From density inequalities to an energy bound: At⁺

The astatine ion At⁺ has 84 electrons and a fixed nucleus, with H = Σᵢ(−½∇ᵢ² − 85/rᵢ) + W (continuum, nonrelativistic, atomic units), where W sums 1/rᵢⱼ over 3486 pairs. A state with density ρ has kinetic energy T ≥ K∫ρ^(5/3) with K = 2.235 (Lieb–Thirring, with Frank, Hundertmark, Jex and Nam's constant), and ⟨W⟩ ≥ D(ρ) − C∫ρ^(4/3) with C = 1.68 (Lieb–Oxford), where D is the Hartree energy. Use them to bound At⁺'s lowest energy E.

Bounds are rounded outwards (lower ones down, upper ones up). Gaps and percentages come from the printed numbers.

The Hartree–Fock determinant [Xe] 4f¹⁴ 5d¹⁰ 6s² 6p⁴ ³P gives E ≤ −21266. It has T = 21267 against K∫ρ^(5/3) = 15808, and a repulsion 380 below its Hartree energy against the allowance C∫ρ^(4/3) = 832 (ρ spherically averaged). So Lieb–Thirring gives away 5459, or 26% of T, and Lieb–Oxford 452.

Without W, Lieb–Thirring gives E ≥ −1.471 × 85² × 84^(1/3) ≥ −46546, where the exact shells give −85²(2/2 + 8/8 + 18/18 + 32/32 + 24/50) ≥ −32368. To keep W, use D(ρ) ≥ ∫Vρ − D(σ), which drops D(ρ − σ) ≥ 0. Here σ is a sum of Gaussians of charges q and radii a, with the potential V = Σq erf(r/a)/r. Then E ≥ 84μ − D(σ) + ∫min[Kρ^(5/3) − Cρ^(4/3) − (85/r − V + μ)ρ], minimized over ρ at each point. With (q, a) = (2.4, 0.012), (13.1, 0.056), (33.2, 0.19), (33.1, 0.59) and μ = −1.9, E ≥ −32470. That is still 102 below the bare shells.

Instead, apply Lieb–Thirring only to a share ε of T, just to tame the concave term, and keep the rest exact. As f(ρ) = εKρ^(5/3) − Cρ^(4/3) ≥ −C²ρ/(4εK), that costs about εT + 84C²/(4εK) = 21267ε + 26.5/ε, which suggests ε ≈ 0.035. The full bound is best at ε = 0.034, which leaves 84 electrons in h = −0.483∇² − 85/r + V − C²/(0.136K), a shift of about 9.29. Then (q, a) = (1.2, 0.01), (5.2, 0.04), (15.7, 0.11), (35.8, 0.32), (24.1, 1) gives D(σ) ≤ 8403.49 (the unrounded sum of self-energies near 57.4, 270, 894, 1598, 232 and cross terms near 171, 192, 151, 32.6, 787, 651, 141, 1874, 424, 927) and, per electron, the lower bounds 1s² −3222.08, 2s² −551.87, 2p⁶ −531.78, 3s² −140.01, 3p⁶ −130.49, 3d¹⁰ −112.74, 4s² −39.02, 4p⁶ −34.86, 4d¹⁰ −27.18, 4f¹⁴ −16.80, 5s² −14.84, 5p⁶ −13.38, 5d¹⁰ −10.99, 6s² −10.26, 6p⁴ −10.02, so E ≥ −14003.60 − 8403.49 ≥ −22408.

A better line under f is a tangent to its convex envelope g, taken at the local value of σ: f(ρ) ≥ g(σ) + g′(σ)(ρ − σ). For ε = 0.051, g = f above ρ = (C/(2εK))³ = 400, where the determinant has about 22 electrons. Now h = −0.4745∇² − 85/r + V + g′(σ), with (q, a) = (0.17, 0.0053), (1.2, 0.012), (5.2, 0.042), (15.6, 0.11), (36.4, 0.32), (23.5, 1). The tables give its terms at a few radii (adding V's parts as rounded), and then its filled levels beside the unscreened ones.

r | σ | V | g′(σ)
0.01 | 82300 | 17 + 91 + 137 + 160 + 128 + 27 = 560 | 262
0.03 | 9960 | 6 + 40 + 119 + 156 + 128 + 27 = 476 | 39.7
0.1 | 1150 | 2 + 12 + 52 + 125 + 124 + 26 = 341 | −2.62
0.3 | 87.9 | 0.6 + 4.0 + 17.3 + 52.0 + 98.9 + 25.7 = 198.5 | −6.19
1 | 1.56 | 0.2 + 1.2 + 5.2 + 15.6 + 36.4 + 19.8 = 78.4 | −6.19
3 | under 0.001 | 0.06 + 0.40 + 1.73 + 5.20 + 12.13 + 7.83 = 27.35 | −6.19

subshell | electrons | −85²/(1.898n²) | determinant's orbital energy | level ≥
1s | 2 | −3807 | −3153 | −3086.09
2s | 2 | −952 | −542 | −533.64
2p | 6 | −952 | −522 | −516.49
3s | 2 | −423 | −134 | −134.71
3p | 6 | −423 | −125 | −126.24
3d | 10 | −423 | −107 | −109.99
4s | 2 | −238 | −32.8 | −35.24
4p | 6 | −238 | −28.4 | −31.36
4d | 10 | −238 | −20.5 | −24.01
4f | 14 | −238 | −9.50 | −13.91
5s | 2 | −152 | −6.75 | −11.56
5p | 6 | −152 | −5.13 | −10.18
5d | 10 | −152 | −2.36 | −7.87
6s | 2 | −106 | −1.04 | −7.13
6p | 4 | −106 | −0.680 | −6.90

With D(σ) ≤ 8495.02 (the unrounded sum of self-energies near 2.18, 47.9, 257, 883, 1652, 220 and cross terms near 17.5, 23.6, 27.2, 21.8, 4.51, 161, 191, 154, 31.8, 777, 662, 138, 1894, 411, 919) and ∫[σg′(σ) − g(σ)] ≤ 318.95, E ≥ −13363.40 − 8495.02 − 318.95 ≥ −22178. Other shares, with σ refitted, give:

ε | constant shift: E ≥ | tangent: E ≥ | gain
0.01 | −23755 | −23751 | 4
0.03 | −22422 | −22301 | 121
0.1 | −23478 | −22348 | 1130
0.2 | −26247 | −22930 | 3317

Evaluating each step in the determinant splits the gap (uncertified):

step | constant, ε = 0.034 | tangent, ε = 0.051
Lieb–Oxford | 452 | 452
Lieb–Thirring on εT | 186 | 278
replacing f by a line | 485 | 168
D(ρ − σ) | 2 | 2
the rest (orbital relaxation, mesh and rounding) | 17 | 12

The pointwise, constant and tangent bounds miss the determinant by 53%, 5.4% and 4.3% of its energy. In the last, Lieb–Oxford causes 50% of the gap. The bound −22178 closes 92% of the bare shells' gap. Onsager's smearing, which needs no share of T, gives the best bound, E ≥ −21635. The pointwise, constant and tangent bounds took 0.6, 1 and 8 seconds, but the constant one started from the σ of Onsager's bound, which took 7.